A lower bound from overlapping impurity models for an acyclic C₁₄H₁₆ cation in the Hubbard model

The neutral parent is C₁₄H₁₆, with the SMILES C=CC=CC=CC(C=C)=CC=CC=C. Its 14 carbons, numbered in that order, have one π orbital each, and the 13 bonds are 1–2–…–9, 10–11–12–13–14 and 7–10. The Hamiltonian is H = −t Σ hᵢⱼ + U Σ nᵢ↑nᵢ↓, where hᵢⱼ = Σσ (c†ᵢσ cⱼσ + h.c.) hops along a bond. Here t = 1 and U = 1.5, so energies are in units of t.

We bound E₀, the lowest energy of this finite lattice model with 13 π electrons, by writing H as small impurity models plus free electrons.

Bounds are rounded outwards (lower ones down, upper ones up, after a tiny safety margin that can shift even round values). Gaps and their percentages come from the printed numbers.

The Hückel levels are ±2.086, ±1.778, ±1.618, ±1.198, ±1, ±0.618 and ±0.225, so 13 free electrons leave an open shell, with one in the orbital at −0.225. The best determinant found gives −12.352 and a matrix-product state of bond dimension 320 gives E₀ ≤ −12.923. The difference, 0.571, serves as the correlation energy.

Let P be the spin-summed density matrix of free electrons at a temperature τ. For τ = 0.5, the best of seven tried for single atoms, the chemical potential is −0.19 and the occupations, each rounded from its full value, are 1.96, 1.92, 1.89, 1.77, 1.67, 1.41, 1.04, 0.61, 0.33, 0.17, 0.12, 0.05, 0.04 and 0.02. In P, atom i is tied to just one other orbital, its bath fᵢ ∝ Σ Pᵢⱼcⱼ over j ≠ i. Since 1.5n↑n↓ = 0.75(n − 1)² + 0.75(n − 1), we take from H, for each atom, the two-orbital piece 0.75(nᵢ − 1)² − vΣσ(c†ᵢσfᵢσ + h.c.) + a(nᵢ − 1) + b(Σσ f†ᵢσfᵢσ − 1), with fᵢ normalized. What remains has no interaction, and the lowest energies of all the parts add up to a lower bound, although the fᵢ overlap. A piece's lowest energy is taken over all electron numbers. Below, fᵢ is row i of 100P, rounded and without its smallest entries; v, a and b are tuned; and the slack is the piece's mean in the trial state less its bound.

atom | fᵢ ∝ | v | a | b | energy ≥ | slack
1 | 65c₂ − 11c₄ + 5c₃ | 0.33 | 0.46 | 0.23 | −0.3961 | 0.069
2 | 65c₁ + 54c₃ − 9c₅ + 3c₄ | 0.59 | 0.33 | 0.28 | −0.8637 | 0.041
3 | 56c₄ + 54c₂ − 9c₆ + 5c₁ + 4c₅ | 0.37 | 0.44 | 0.28 | −0.4605 | 0.086
4 | 56c₃ + 55c₅ − 11c₁ − 8c₇ + 4c₆ + 3c₂ | 0.44 | 0.4 | 0.27 | −0.5855 | 0.066
5 | 57c₆ + 55c₄ − 9c₂ − 8c₁₀ − 7c₈ + 4c₃ + 3c₇ | 0.45 | 0.5 | 0.37 | −0.6065 | 0.063
6 | 57c₅ + 50c₇ − 9c₃ − 9c₉ − 8c₁₁ + 4c₄ + 3c₁₀ | 0.41 | 0.47 | 0.3 | −0.5334 | 0.074
7 | 50c₆ + 50c₁₀ + 47c₈ − 8c₄ − 8c₁₂ + 4c₉ + 3c₅ + 3c₁₁ | 0.47 | 0.51 | 0.39 | −0.6408 | 0.070
8 | 66c₉ + 47c₇ − 7c₅ − 7c₁₁ | 0.58 | 0.35 | 0.31 | −0.8445 | 0.035
9 | 66c₈ − 9c₆ − 9c₁₀ + 4c₇ | 0.35 | 0.43 | 0.27 | −0.4328 | 0.053
10 | 57c₁₁ + 50c₇ − 9c₉ − 9c₁₃ − 8c₅ + 4c₁₂ + 3c₆ | 0.39 | 0.48 | 0.3 | −0.4981 | 0.076
11 | 57c₁₀ + 56c₁₂ − 11c₁₄ − 8c₆ − 7c₈ + 3c₇ + 3c₁₃ | 0.49 | 0.42 | 0.27 | −0.6794 | 0.055
12 | 56c₁₁ + 54c₁₃ − 8c₇ + 5c₁₄ + 4c₁₀ | 0.36 | 0.48 | 0.27 | −0.4501 | 0.097
13 | 65c₁₄ + 54c₁₂ − 9c₁₀ + 3c₁₁ | 0.61 | 0.34 | 0.24 | −0.9035 | 0.040
14 | 65c₁₃ − 11c₁₁ + 5c₁₂ | 0.3 | 0.47 | 0.2 | −0.3488 | 0.074

The 14 pieces add up to at least −8.2437. H's one-body matrix less theirs has eigenvalues e = −1.937, −1.550, −1.336, −0.990, −0.802, −0.638, −0.566, −0.564, −0.563, −0.560, −0.530, −0.252, −0.013 and 0.240, and the remainder is Σ e(n − 1) over those orbitals, plus (U/2)(13 − 14) = −0.75. With 13 electrons Σ e(n − 1) is at least −5.012, so E₀ ≥ −0.75 − 5.012 − 8.2437 = −14.0057. The 14 pieces' slacks add up to 0.899, which is 83% of the 1.0827 between this and the upper bound.

With P unrounded, τ sets how far the baths reach. A piece can also be a bond with its baths (orthogonalized to it and each other), any one-body terms and tuned shares of U. Each bound is found and verified in about 0.7 s for atoms and 2.2 s for bonds, and gaps are shares of the correlation energy.

τ | neighbours' share of Σ Pᵢⱼ², i ≠ j | E₀ ≥ from 14 atoms | gap | E₀ ≥ from 13 bonds | gap
0.1 | 88% | −14.145 | 214% | −13.482 | 98%
0.2 | 91% | −14.074 | 202% | −13.427 | 88%
0.3 | 94% | −14.002 | 189% | −13.382 | 80%
0.5 | 97% | −13.978 | 185% | −13.333 | 72%
0.7 | 99% | −14.051 | 198% | −13.335 | 72%
1 | 99% | −14.161 | 217% | −13.374 | 79%
2 | 99.9% | −14.281 | 238% | −13.436 | 90%

At τ = 0.5, the 13 connected triples with their baths (up to six orbitals, 58 s) give E₀ ≥ −13.111, a gap of 33%. Without baths, the bounds and gaps are −16.823 (683%) for atoms, −15.368 (428%) for bonds, −14.003 (189%) for triples and −13.493 (100%) for connected sets of four. At best, −13.111 ≤ E₀ ≤ −12.923. At other U, the best of those temperatures give:

U | best determinant | E₀ ≤ | τ | E₀ ≥ from atoms | gap | τ | E₀ ≥ from bonds | gap
0.5 | −15.324 | −15.389 | 0.1 | −15.723 | 514% | 0.1 | −15.505 | 178%
1 | −13.832 | −14.090 | 0.3 | −14.782 | 268% | 0.3 | −14.372 | 109%
2 | −10.915 | −11.884 | 0.5 | −13.257 | 142% | 0.7 | −12.384 | 52%
4 | −6.947 | −8.846 | 1 | −11.109 | 119% | 1 | −9.671 | 43%
8 | −4.235 | −5.983 | 2 | −9.000 | 173% | 1 | −7.299 | 75%